3-state Potts model on the spinel cation lattice, with J₁, J₂, J₃ and J₅

The infinite spinel cation lattice has sites (1,1,−3), (3,−1,−1) of type A and (0,0,0), (2,2,0), (2,0,2), (0,2,2) of type B, repeated with periods (4,4,0), (4,0,4) and (0,4,4), with metric R² = x² + y² + z². Each site has one of 3 colours s, and H = Σ J δ(sᵢ, sⱼ), counting each pair once, with couplings labelled by symmetry class.

class | R² | example | pairs per site
1 | 8 | (0,0,0) to (2,2,0), B–B | 2
2 | 11 | (−3,1,1) to (0,0,0), A–B | 4
3 | 12 | (−1,3,−1) to (−3,1,1), A–A | 2/3
5 | 27 | (5,1,1) to (0,0,0), A–B | 4

Bound the ground-state energy per site, E₀, for (J₁, J₂, J₃, J₅) = (5, 3, 5, 1), (4, 1, −1, 1) and (4, −3, 4, 1).

With spatial averages P = ⟨δ(sᵢ, sⱼ)⟩, the energy per site is E = 2J₁P₁ + 4J₂P₂ + (2/3)J₃P₃ + 4J₅P₅. An inequality that holds in every state of a small cluster can be averaged over all the cluster's symmetry images. That makes it a linear constraint on these moments in any configuration, periodic or not. Below, a, b, c, … are the values on a cluster's sites, in order, and brackets give the classes of their pairs. Each step adds a constraint that the last optimum violates, and minimizes E again. The steps were picked from a wider search, with the final certificate known.

For (5, 3, 5, 1), E = 10P₁ + 12P₂ + (10/3)P₃ + 4P₅. Term by term, E ≥ 0 at the moments (P₁, P₂, P₃, P₅) = (0, 0, 0, 0).
On the tetrahedron a (−1,3,−1), b (0,0,0), c (2,2,0), d (−3,1,1) [bc in class 1; ab, ac, bd in 2; ad in 3; cd in 5], unit weights give ⟨Σ N²⟩ = 4 + 2P₁ + 6P₂ + 2P₃ + 2P₅ ≥ 4+1+1, or L₁ = −1 + P₁ + 3P₂ + P₃ + P₅ ≥ 0. Here N is the total weight of the sites of one colour, and 3 integers with a given sum have the least Σ N² when as equal as possible. It was −1 at the last optimum; now linear programming gives E ≥ 10/3 at (0, 0, 1, 0).
On the regular tetrahedron a (0,0,0), b (2,2,0), c (2,0,2), d (0,2,2) [all pairs in class 1], unit weights give ⟨Σ N²⟩ = 4 + 12P₁ ≥ 4+1+1, or L₂ = −1 + 6P₁ ≥ 0. It was −1; now E ≥ 40/9 at (1/6, 0, 5/6, 0).
On the tetrahedron a (3,−1,−1), b (0,0,0), c (2,2,0), d (2,0,2) [bc, bd, cd in 1; ab, ac, ad in 2], unit weights give ⟨Σ N²⟩ = 4 + 6P₁ + 6P₂ ≥ 4+1+1, or L₃ = −1 + 3P₁ + 3P₂ ≥ 0. It was −1/2; now E ≥ 43/9 at (1/6, 1/6, 1/3, 0).
On the tetrahedron a (0,0,0), b (2,2,0), c (−3,1,1), d (2,0,2) [ab, ad, bd in 1; ac in 2; bc, cd in 5], unit weights give ⟨Σ N²⟩ = 4 + 6P₁ + 2P₂ + 4P₅ ≥ 4+1+1, or L₄ = −1 + 3P₁ + P₂ + 2P₅ ≥ 0. It was −1/3; now E ≥ 44/9 at (1/6, 1/6, 1/6, 1/6).
On a (3,−1,−1), b (0,0,0), c (2,2,0), d (1,−3,1), e (2,0,2) [bc, be, ce in 1; ab, ac, ae, bd, de in 2; ad in 3; cd in 5], unit weights give ⟨Σ N²⟩ = 5 + 6P₁ + 10P₂ + 2P₃ + 2P₅ ≥ 4+4+1, or L₅ = −2 + 3P₁ + 5P₂ + P₃ + P₅ ≥ 0. It was −1/3; now E ≥ 49/9 at (1/6, 5/18, 0, 1/9).
On a (0,0,0), b (2,2,0), c (−3,1,1), d (2,0,2), e (0,2,2) [ab, ad, ae, bd, be, de in 1; ac, ce in 2; bc, cd in 5], unit weights give ⟨Σ N²⟩ = 5 + 12P₁ + 4P₂ + 4P₅ ≥ 4+4+1, or L₆ = −1 + 3P₁ + P₂ + P₅ ≥ 0. It was −1/9; now E ≥ 11/2 at (1/4, 1/4, 0, 0).
On (3,−1,−1), (0,0,0), (3,3,3) [ab in 2; bc in a further class 5′, with R² = 27; ac in a further class 6, with R² = 32], weights 1, 1, −1 give ⟨Σ N²⟩ = 3 + 2P₂ − 2P₅′ − 2P₆ ≥ 1, or 1 + P₂ − P₅′ − P₆ ≥ 0. On a (0,0,0), b (2,2,0), c (1,−3,1), d (−3,1,1), e (2,0,2), f (0,2,2), g (−1,−1,3) [ab, ae, af, be, bf, ef in 1; ac, ad, ag, ce, df, eg, fg in 2; cg, dg in 3; bc, bd, cf, de in 5; bg in 5′; cd in 6], unit weights give ⟨Σ N²⟩ = 7 + 12P₁ + 14P₂ + 4P₃ + 8P₅ + 2P₅′ + 2P₆ ≥ 9+4+4, or −5 + 6P₁ + 7P₂ + 2P₃ + 4P₅ + P₅′ + P₆ ≥ 0. Adding these two cancels P₅′ and P₆ and leaves −4 + 6P₁ + 8P₂ + 2P₃ + 4P₅ ≥ 0, or L₇ = −2 + 3P₁ + 4P₂ + P₃ + 2P₅ ≥ 0. It was −1/4; now E ≥ 17/3 at (1/6, 1/4, 0, 1/4).
The certificate is E − 17/3 = (5/3)L₅ + L₆ + (2/3)L₇ + P₃, in which no term is negative. From above, a search of periodic cells suggests colour 1 at (0,0,0), (2,2,0); colour 2 at (0,2,2), (1,1,5); otherwise colour 3, with periods (4,4,0), (4,0,4), (0,4,4) (6-site cell). Per cell 2 of 12, 6 of 24, 0 of 4 and 6 of 24 pairs are alike, which matches the optimum, so E₀ = 17/3.
Relative to the ordering energy (a uniformly random configuration’s energy minus this one’s), 88/9 − 17/3 = 37/9, the gap went 138%, 57%, 30%, 22%, 19%, 5.4%, 4.1%, 0, and dropping one constraint reopens it to 8.1% (L₅) or 4.1% (L₇). Dropping just L₆ costs nothing. For general couplings the multipliers are (J₁ + 3J₂ − 9J₅)/3 on L₅, J₁ − J₂ − J₅ on L₆, (12J₅ − 2J₁)/3 on L₇ and (J₁ − 3J₂ + 2J₃ − 3J₅)/3 on P₃. Varying J₂ alone, the proof holds for 4/3 ≤ J₂ ≤ 4. Above 4 the structure is beaten by colour 1 where y ≡ 0 mod 4; colour 2 for 1, 3; otherwise colour 3 (6-site cell), with moments (1/3, 0, 1, 0).

For (4, 1, −1, 1), E = 8P₁ + 4P₂ − (2/3)P₃ + 4P₅. With L₁ to L₇, E ≥ 2 at (1/3, 0, 1, 0).
The certificate is E − 2 = (8/3)L₆ + (4/3)P₂ + (2/3)(1 − P₃) + (4/3)P₅. Take colour 1 where y ≡ 0 mod 4; colour 2 for 1, 3; otherwise colour 3 (6-site cell). Per cell 4 of 12, 0 of 24, 4 of 4 and 0 of 24 pairs are alike, which matches the optimum, so E₀ = 2.
As P₁ = 1/3 + (1/3)L₆ − (1/3)P₂ − (1/3)P₅, any configuration within ε of E₀ has 1/3 − (1/4)ε ≤ P₁ ≤ 1/3 + (1/8)ε.

For (4, −3, 4, 1), E = 8P₁ − 12P₂ + (8/3)P₃ + 4P₅. With L₁ to L₇, E ≥ −32/3 at (1/6, 1, 0, 0).
On (0,0,0), (−3,1,1), (0,2,2) [ac in 1; ab, bc in 2], weights 1, −1, 1 give ⟨Σ N²⟩ = 3 + 2P₁ − 4P₂ ≥ 1, or L₈ = 1 + P₁ − 2P₂ ≥ 0. It was −5/6; now E ≥ −17/3 at (1/6, 7/12, 0, 0).
On a (−2,0,−2), b (−1,3,−1), c (−2,−2,0), d (0,0,0), e (2,2,0), f (−3,1,1), g (2,0,2), k (0,2,2), l (−1,−1,3), with [ab] for δ(a, b), add these lines, whose means follow the arrows:
  15[dk] + 6([ac] + [de] + [dg] + [ek] + [gk]) + 4([ad] + [cd]) → 53P₁
  −4([ab] + [cl]) − 6([af] + [be] + [cf] + [gl]) − 9([df] + [fk]) − 10([bd] + [dl]) − 12([bk] + [kl]) → −94P₂
  6([bf] + [fl]) → 12P₃
  6([al] + [bc]) → 12P₅
Over 3⁹ states the least sum is −35, so L₉ = 35 + 53P₁ − 94P₂ + 12P₃ + 12P₅ ≥ 0. It was −11; now E ≥ −1424/335 at (59/335, 158/335, 0, 0).
On a (0,0,0), b (2,2,0), c (4,4,0), d (5,1,1), e (1,5,1), f (2,0,2), g (0,2,2), k (3,3,3), l (4,0,4), m (0,4,4), o (1,1,5), add:
  9([ab] + [af] + [ag] + [bf] + [bg] + [fg]) + 2([bc] + [fl] + [gm]) → 60P₁
  −2([cd] + [ce] + [ck] + [dl] + [em] + [kl] + [km] + [lo] + [mo]) − 3([bk] + [fk] + [gk]) → −27P₂
  3([dk] + [ek] + [ko]) → 9P₃
  7([bo] + [dg] + [ef]) + 3([ad] + [ae] + [ao]) → 30P₅
Over 3¹¹ states the least sum is 0, so L₁₀ = 20P₁ − 9P₂ + 3P₃ + 10P₅ ≥ 0. It was −242/335; now E ≥ −5880/1403 at (315/1403, 700/1403, 0, 0).
On a (1,1,−3), b (0,−2,−2), c (4,2,−2), d (3,−1,−1), e (0,0,0), f (2,2,0), g (1,−3,1), k (5,1,1), l (4,−2,2), m (2,0,2), add:
  9([ef] + [em] + [fm]) + 8([be] + [cf] + [lm]) → 51P₁
  −8([ab] + [ac] + [bd] + [bg] + [cd] + [ck] + [dl] + [gl] + [kl]) − 9([ae] + [af] + [eg] + [fk] + [gm] + [km]) − 12([de] + [df] + [dm]) → −162P₂
  12([ad] + [dg] + [dk]) → 36P₃
  10([am] + [ek] + [fg]) → 30P₅
Over 3¹⁰ states the least sum is −63, so L₁₁ = 21 + 17P₁ − 54P₂ + 12P₃ + 10P₅ ≥ 0. It was −2982/1403; now E ≥ −4613/1188 at (49/264, 91/176, 497/1584, 0).
On a cluster of 9 sites, optimized weights (not listed), checked on all 3⁹ states, give L₁₂ = 45 + 83P₁ − 122P₂ + 8P₃ + 24P₅ ≥ 0. It was −65/396; now E ≥ −23472/6047 at (1097/6047, 3107/6047, 1791/6047, 65/6047).
The certificate is E + 23472/6047 = (107/18141)L₉ + (11740/54423)L₁₀ + (8528/54423)L₁₁ + (155/18141)L₁₂. Take colour 1 at (0,2,−6), (−1,−1,−5), (2,−2,−4), (1,1,−3), (0,−2,−2), (−2,0,−2), (2,4,−2), (3,7,−1), (2,−6,0), (−2,6,0), (6,6,0), (0,8,0), (1,−3,1), (1,5,1), (−2,−4,2), (0,2,2), (4,6,2), (0,4,4), (1,1,5), (−2,0,6), (−1,3,7), (2,2,8), (0,2,10), (3,3,11); colour 2 at (0,−4,−4), (0,4,−4), (0,6,−2), (3,−1,−1), (−1,3,−1), (0,−8,0), (−4,−4,0), (−8,0,0), (0,0,0), (2,2,0), (−4,4,0), (5,9,1), (1,13,1), (6,4,2), (2,8,2), (−1,−1,3), (−5,3,3), (−4,0,4), (−2,2,4), (1,9,5), (0,−2,6), (2,4,6), (1,5,9), (2,0,10); otherwise colour 3, with periods (4,−8,4), (8,0,−8), (8,8,8) (72-site cell). Per cell 24 of 144, 128 of 288, 6 of 48 and 38 of 288 pairs are alike, and the moments are (1/6, 4/9, 1/8, 19/144), so −23472/6047 ≤ E₀ ≤ −113/36. The gap, (107/18141)·(185/36) + (11740/54423)·(37/36) + (8528/54423)·(191/72) + (155/18141)·(79/9) = 161681/217692, comes from L₉ = 185/36, L₁₀ = 37/36, L₁₁ = 191/72 and L₁₂ = 79/9. The search did not close it.
Relative to the ordering energy, 8/9 + 113/36 = 145/36, the gap went 187%, 63%, 28%, 26%, 18%, 18%, and dropping one constraint widens it to 20% (L₁₀) or 26% (L₁₁). Dropping another loses only 0.036% (L₉) or 0.035% (L₁₂) of that energy. The simpler choice of colour 1 at (2,0,−6), (0,2,−6), (3,3,−5), (0,−2,−2), (2,−6,0), (4,4,0), (0,8,0), (1,−3,1), (5,1,1), (−2,−4,2), (2,0,2), (0,10,2), (3,11,3); colour 2 at (2,4,−2), (0,6,−2), (3,7,−1), (0,−8,0), (0,0,0), (2,10,0), (1,13,1), (0,2,2), (3,3,3), (0,4,4), (1,1,5), (0,−2,6), (0,0,8); otherwise colour 3, with periods (4,0,4), (−4,4,8), (4,16,−4) (42-site cell) has moments (1/6, 37/84, 3/28, 13/84), so the certificate's nonzero terms are L₉ = 39/7, L₁₀ = 26/21, L₁₁ = 121/42 and L₁₂ = 29/3, and it lies (107/18141)·(39/7) + (11740/54423)·(26/21) + (8528/54423)·(121/42) + (155/18141)·(29/3) = 105904/126987 above the lower bound.

The searches whose results were kept took 3 s.